An electron and a repulsive charge in a disc with a magnetic field, a flux line and a Neumann wall: Temple and Lehmann bounds

In effective atomic units, H = ½(−i∇ + A)² + 1/r acts in the 2D continuum region r < 2, with ∂ψ/∂r = 0 at r = 2. The vector potential A_φ = r + 0.5/r describes a uniform field B = 2 and a line of 0.5 flux quanta at the centre. States go as e^(imφ). The wave function is regular at r = 0. Enclose E, the lowest level with m = 0. Levels are counted within that sector.

Bounds, including intermediate ones, are rounded outwards (lower ones down, upper ones up). Gaps and percentages come from the printed numbers.

If E < ρ ≤ E₂, the second level, then (H − E)(H − ρ) ≥ 0. That gives Temple's E ≥ ⟨H⟩ − variance/(ρ − ⟨H⟩) whenever ⟨H⟩ < ρ. Here ½(m/r + A_φ)² = 0.125/r² + 0.5 + ½r², so the kinetic energy has angular momentum 1/2. Since 1/r + 0.5 + ½r² ≥ 2, and the second level without it is at least 2.649, E₂ ≥ 4.649. Rounding down, take ρ = 4.6.

Put r = 2x and write the radial function as r^(1/2) f(x). On 0 < x < 1,
  Hf = [−x f″ − 2f′ + (4 + 4x + 16x³)f]/(8x).
The measure is x² dx, and f needs f′(1) = −½f(1). The first three basis functions are
  f₁ = 3 − x,  Hf₁ = (7/4)/x + 1 − ½x + 6x² − 2x³
  f₂ = 5x − 3x²,  Hf₂ = −(5/4)/x + 19/4 + x − (3/2)x² + 10x³ − 6x⁴
  f₃ = 7x² − 5x³,  Hf₃ = −21/4 + 11x + x² − (5/2)x³ + 14x⁴ − 10x⁵
i, j | ⟨fᵢ, fⱼ⟩ | ⟨fᵢ, Hfⱼ⟩ | ⟨Hfᵢ, Hfⱼ⟩
1, 1 | 17/10 | 1849/420 | 59567/5040
1, 2 | 29/20 | 901/240 | 19529/2016
2, 2 | 9/7 | 2921/840 | 276587/27720
1, 3 | 131/105 | 16451/5040 | 48679/5544
2, 3 | 191/168 | 7993/2520 | 264377/27720
3, 3 | 37/36 | 166981/55440 | 7080067/720720

Alone, f₁ has ⟨H⟩ = 1849/714 ≈ 2.5896 and variance 0.2461. Subtracting 0.2461/2.010 ≈ 0.1224 gives E ≥ 2.467.
The 2×2 secular equation 78288ε² − 644136ε + 1143061 = 0 has roots 2.5897 and 5.6382 (rounded up), so E ≤ 2.5897. Lehmann's vector, which maximizes the Temple bound, is near
  f = f₁ + f₂ = 3 + 4x − 3x²,
  Hf = (1/2)/x + 23/4 + ½x + (9/2)x² + 8x³ − 6x⁴,
with ⟨H⟩ = 6463/2472 ≈ 2.61448 and variance 0.15951. Subtracting 0.15951/1.9855 ≈ 0.08034 gives E ≥ 2.5341.
The 3×3 secular equation ε³ − 20.0410ε² + 109.183ε − 165.186 ≈ 0 has roots 2.5693, 5.2687 and 12.204 (rounded up), so E ≤ 2.5693. Lehmann's vector is near
  f = 3f₁ + 5f₂ − 4f₃ = 9 + 22x − 43x² + 20x³,
  Hf = −1/x + 191/4 − (81/2)x + (13/2)x² + 54x³ − 86x⁴ + 40x⁵,
with ⟨H⟩ = 29967/11660 ≈ 2.570069 and variance 0.006825. Subtracting 0.006825/2.030 ≈ 0.003362 gives E ≥ 2.56670.

More polynomials close the gap, which is given relative to Δ = E₂ − E ≈ 2.64:
functions | Ritz upper | Temple with Ritz's vector | Lehmann lower | gap/Δ | seconds
1 | 2.59 | 2.46 | 2.46 | 0.049 | 0.001
2 | 2.590 | 2.468 | 2.534 | 0.021 | 0.002
3 | 2.5693 | 2.5638 | 2.5668 | 9.5e-4 | 0.005
4 | 2.56909 | 2.56761 | 2.56836 | 2.8e-4 | 0.005
6 | 2.5690320 | 2.5690150 | 2.5690237 | 3.1e-6 | 0.008
8 | 2.5690317106 | 2.5690316893 | 2.5690317021 | 3.2e-9 | 0.01

The lower bound that each floor gives, with three functions (the last is min Hψ/ψ for a polynomial with one node):
floor | ρ | Lehmann
potential's minimum | 4.649 | 2.56694
local energy | 5.21 | 2.56770
At ρ = 4.6, raising the lower bound from 2.5668 to 2.5690317021 closes 89% of the 3-function gap.

The sector's lowest level of H + g/r is concave in g, with slope ⟨1/r⟩. Local-energy bounds put it above 2.6497 at g = 0.1, above 2.4872 at g = −0.1 and below 2.5691 at g = 0. The two chords give 0.806 ≤ ⟨1/r⟩ ≤ 0.819.